Tsirelson's bound for a Bell operator with 4 + 4 observables

Hermitian operators Aᵢ on one system and Bⱼ on another all square to 1. Let E₀ be the least mean of H over all such operators and all states. Does the bound for numbers ±1 still hold?
  (a) H = A₁(2B₁ + B₂ + 3B₃) + A₂(2B₁ + 2B₂ − 2B₃) + A₃(2B₁ − B₄) + A₄(3B₂ − 3B₄)
  (b) H = A₁(2B₁ + 2B₂ + 2B₃) + A₂(2B₁ + 2B₂ + 3B₃) + A₃(2B₁ − 2B₄) + A₄(B₂ + B₄)
  (c) H = A₁(2B₁ + 2B₂ + 2B₃) + A₂(2B₁ + B₂ − B₃) + A₃(B₁ − 2B₄) + A₄(2B₂ + B₄)

Bounds are rounded outwards (lower ones down, upper ones up). Percentages come from the rounded numbers as printed.

(a) Write H = Σ AᵢCᵢ. With numbers ±1, the best A's give −Σ|Cᵢ|, and B₁ = 1 loses nothing. The signs of the B's give Σ|Cᵢ| = 9 for ++++, 17 for +++−, 7 for ++−+, 15 for ++−−, 13 for +−++, 9 for +−+−, 11 for +−−+, 7 for +−−−. So classically H ≥ −17.

For operators, with braces for anticommutators,
  C₁² = 14 + 2{B₁, B₂} + 6{B₁, B₃} + 3{B₂, B₃}
  C₂² = 12 + 4{B₁, B₂} − 4{B₁, B₃} − 4{B₂, B₃}
  C₃² = 5 − 2{B₁, B₄}
  C₄² = 18 − 9{B₂, B₄}
Weights are chosen roughly in proportion to 1/√⟨Cᵢ²⟩ at a numerical minimum of ⟨H⟩. The anticommutators cancel or fit into squares: W = 3C₁² + 3C₂² + 4C₃² + 2C₄² = 134 + 18{B₁, B₂} + 6{B₁, B₃} − 8{B₁, B₄} − 3{B₂, B₃} − 18{B₂, B₄} = 228 − [3(−2B₁ + B₂ + B₃)² + (4/5)(5B₁ − 3B₂ + 2B₄)² + (114/5)(B₂ + B₄)²] ≤ 228. As ⟨AᵢCᵢ⟩² ≤ ⟨Cᵢ²⟩, Cauchy–Schwarz gives ⟨H⟩² ≤ (1/3 + 1/3 + 1/4 + 1/2)·228 = 323, and E₀ ≥ −√323 ≥ −17.9723.

In a singlet, spin components along unit vectors a and b have the mean product −a·b, so an Aᵢ along Cᵢ gives minus its length. With Pauli matrices Z and X, take B₁ = Z, B₂ = Z, B₃ = X, B₄ = −Z. Then
  C₁ = 3Z + 3X, of length 3√2
  C₂ = 4Z − 2X, of length 2√5
  C₃ = 3Z, of length 3
  C₄ = 6Z, of length 6
and ⟨H⟩ = −9 − 3√2 − 2√5 ≤ −17.7147, which breaks the classical bound.

Hence −17.9723 ≤ E₀ ≤ −17.7147, a gap of 36% of the trial state's violation of the classical bound (17.7147 − 17 = 0.7147).

(b) The signs of the B's give Σ|Cᵢ| = 15 for ++++, 17 for +++−, 5 for ++−+, 7 for ++−−, 5 for +−++, 11 for +−+−, 5 for +−−+, 11 for +−−−. So classically H ≥ −17.

For operators,
  C₁² = 12 + 4{B₁, B₂} + 4{B₁, B₃} + 4{B₂, B₃}
  C₂² = 17 + 4{B₁, B₂} + 6{B₁, B₃} + 6{B₂, B₃}
  C₃² = 8 − 4{B₁, B₄}
  C₄² = 2 + {B₂, B₄}
Then W = C₁² + C₂² + 2C₃² + 6C₄² = 57 + 8{B₁, B₂} + 10{B₁, B₃} − 8{B₁, B₄} + 10{B₂, B₃} + 6{B₂, B₄} = 118 − [5(−B₁ − B₂ + 2B₃)² + (4B₁ − 3B₂ + 2B₄)² + (B₁ − B₂)²] ≤ 118. So ⟨H⟩² ≤ (1 + 1 + 1/2 + 1/6)·118 = 944/3, and E₀ ≥ −17.7389.

Take B₁ = Z, B₂ = (12/13)Z + (5/13)X, B₃ = Z, B₄ = −(3/5)Z + (4/5)X. Then
  C₁ = (76/13)Z + (10/13)X, of length 2√1469/13
  C₂ = (89/13)Z + (10/13)X, of length √8021/13
  C₃ = (16/5)Z − (8/5)X, of length 8√5/5
  C₄ = (21/65)Z + (77/65)X, of length 7√130/65
and ⟨H⟩ ≤ −17.5913, which breaks the classical bound.

Hence −17.7389 ≤ E₀ ≤ −17.5913, a gap of 25% of the trial state's violation of the classical bound (17.5913 − 17 = 0.5913).

(c) The signs of the B's give Σ|Cᵢ| = 12 for ++++, 12 for +++−, 10 for ++−+, 10 for ++−−, 4 for +−++, 8 for +−+−, 6 for +−−+, 10 for +−−−. So classically H ≥ −12.

For operators,
  C₁² = 12 + 4{B₁, B₂} + 4{B₁, B₃} + 4{B₂, B₃}
  C₂² = 6 + 2{B₁, B₂} − 2{B₁, B₃} − {B₂, B₃}
  C₃² = 5 − 2{B₁, B₄}
  C₄² = 5 + 2{B₂, B₄}
Then W = C₁² + 2C₂² + 2C₃² + 2C₄² = 44 + 8{B₁, B₂} − 4{B₁, B₄} + 2{B₂, B₃} + 4{B₂, B₄} = 66 − [2(−B₂ + B₃)² + 2(2B₁ − 2B₂ + B₄)²] ≤ 66. So ⟨H⟩² ≤ (1 + 1/2 + 1/2 + 1/2)·66 = 165, and E₀ ≥ −√165 ≥ −12.8453.

Take B₁ = Z, B₂ = (4/5)Z + (3/5)X, B₃ = (3/5)Z + (4/5)X, B₄ = X. Then
  C₁ = (24/5)Z + (14/5)X, of length 2√193/5
  C₂ = (11/5)Z − (1/5)X, of length √122/5
  C₃ = Z − 2X, of length √5
  C₄ = (8/5)Z + (11/5)X, of length √185/5
and ⟨H⟩ ≤ −12.7224, which breaks the classical bound.

Hence −12.8453 ≤ E₀ ≤ −12.7224, a gap of 17% of the trial state's violation of the classical bound (12.7224 − 12 = 0.7224).